41 particles with the Coulomb repulsion 1/r in a periodic 2D cell

41 identical classical particles lie in a periodic cell of area 41, which is a rhombus with cos γ = 1/4. They and their images interact by v(r) = 1/r, in a uniform neutralizing background. Enclose e₀, the least value of the energy per particle e.

Bounds, including those on the frustration, are rounded outwards (lower ones down, upper ones up) after allowing for numerical error, which can move even a round value. Gaps come from the printed bounds.

The edges are 6.507, 6.507, and the wave exp(2πik·x) with indices (n₁ n₂) has k² = q/79.396, where q = 2n₁² + 2n₂² − n₁n₂. Take Ewald's split v = s + w with s = erfc(√π r)/r, and let a hat denote the Fourier transform. Then e = b + ½ Σ s(r) + ½ Σ m ŵ(k). The first sum is over a particle's partners and images, averaged over particles, and the second over k ≠ 0, with m = |Σ exp(2πik·x)|²/1681. The constant is b = [−ŝ(0) − w(0)]/2 = −2. Both sums are nonnegative, so e₀ ≥ −2.0001.

A Bravais lattice fits if its reciprocal basis has integer indices with determinant ±41. The best found are:
basis | q | first three r (partners) | ½ Σ s | ½ Σ m ŵ | e, at most
(3 −5) (7 2) | 83, 92 | 1.022 (2), 1.076 (2), 1.133 (2) | 0.020602 | 0.020602 | −1.95879
(6 −1) (5 6) | 80, 92 | 1.004 (2), 1.076 (2), 1.161 (2) | 0.02142 | 0.02142 | −1.95716
(5 −2) (3 7) | 68, 95 | 0.925 (2), 1.094 (2), 1.318 (2) | 0.0284 | 0.0284 | −1.9432
(1 6) (7 1) | 68, 93 | 0.925 (2), 1.082 (2), 1.384 (2) | 0.028704 | 0.028704 | −1.9425
None of 304 numerical descents beats the first.

Following Delsarte and Yudin, move a function g(x) = Σ g_k cos(2πk·x)/41 from the first sum to the second. Both stay nonnegative if g lies below s summed over images and g_k ≥ −ŵ(k), and the bound rises by [g₀ − g(0)]/2. Linear programs find g, and Taylor bounds on boxes prove the inequality. Gaps are relative to the 0.0412 between b and the upper bound. Unused waves have g_k = 0, so their ½ Σ m ŵ is dropped, which is listed for the best trial on the same scale. The relaxed (dual) optimum can give an unused wave an impossible m ≤ −0.002, and the first with k² < 5.5 is named.
q up to | waves | lower bound | gap | dropped | violated | seconds
23 | 40 | −1.9967 | 92% | 50% | m(3 3) = −0.61 | 0.2
53 | 90 | −1.9838 | 61% | 50% | m(5 −1) = −0.44 | 0.6
83 | 138 | −1.9808 | 53% | 25% | m(7 −1) = −0.047 | 0.4
173 | 284 | −1.96074 | 4.7% | under 0.1% | m(6 −6) = −0.017 | 0.8
263 | 424 | −1.96016 | 3.3% | under 0.1% | m(12 4) = −0.035 | 1.7
398 | 650 | −1.96013 | 3.3% | under 0.1% | m(10 −8) = −0.12 | 3.2
So −1.96013 ≤ e₀ ≤ −1.95879.

Some waves of the best certificate, with m averaged over those related by symmetry (uncertified; 0 means zero within the solvers' tolerance):
indices | number | q | k | ŵ | ŵ + g_k | m, relaxed | m, trial
(1 0) | 4 | 2 | 0.159 | 4.35 | 4.37 | 0 | 0
(1 1) | 2 | 3 | 0.194 | 3.22 | 3.23 | 0 | 0
(1 −1) | 2 | 5 | 0.251 | 2.11 | 2.12 | 0 | 0
(5 −2) | 4 | 68 | 0.925 | 0.0220 | 0.00430 | 0 | 0
(6 1) | 4 | 68 | 0.925 | 0.0220 | 0.00456 | 0 | 0
(6 0) | 4 | 72 | 0.952 | 0.0178 | 0.0023 | 0 | 0
(6 3) | 4 | 72 | 0.952 | 0.0178 | 0.0019 | 0 | 0
(5 5) | 2 | 75 | 0.972 | 0.0153 | 0.0012 | 0 | 0
(4 −4) | 2 | 80 | 1.004 | 0.0118 | 0.00014 | 0 | 0
(6 −1) | 4 | 80 | 1.004 | 0.0118 | 0 | 0.031 | 0
(6 4) | 4 | 80 | 1.004 | 0.0118 | 0 | 0.046 | 0
(5 −3) | 4 | 83 | 1.022 | 0.0102 | 0 | 0.10 | 0.50
(6 −2) | 4 | 92 | 1.076 | 0.00648 | 0 | 0.38 | 0
(6 5) | 4 | 92 | 1.076 | 0.00648 | 0 | 0.36 | 0
(7 2) | 4 | 92 | 1.076 | 0.00648 | 0 | 0.076 | 0.50
(7 1) | 4 | 93 | 1.082 | 0.00616 | 0 | 0.17 | 0
(7 3) | 4 | 95 | 1.094 | 0.00558 | 0 | 0.094 | 0
(7 0) | 4 | 98 | 1.111 | 0.00482 | 0 | 0.22 | 0
(5 −4) | 4 | 102 | 1.133 | 0.00397 | 0 | 0.026 | 0
(7 4) | 4 | 102 | 1.133 | 0.00397 | 0.00014 | 0 | 0.50
Over all waves, and from unrounded values, the trial's ½ Σ (ŵ + g_k) m is 22% of the gap, with 10% from (7 4), and its pairs' s − g is the rest.

The infinite triangular crystal has e = −1.960516. This cell provably frustrates it, by between 0.00038 and 0.0018 per particle.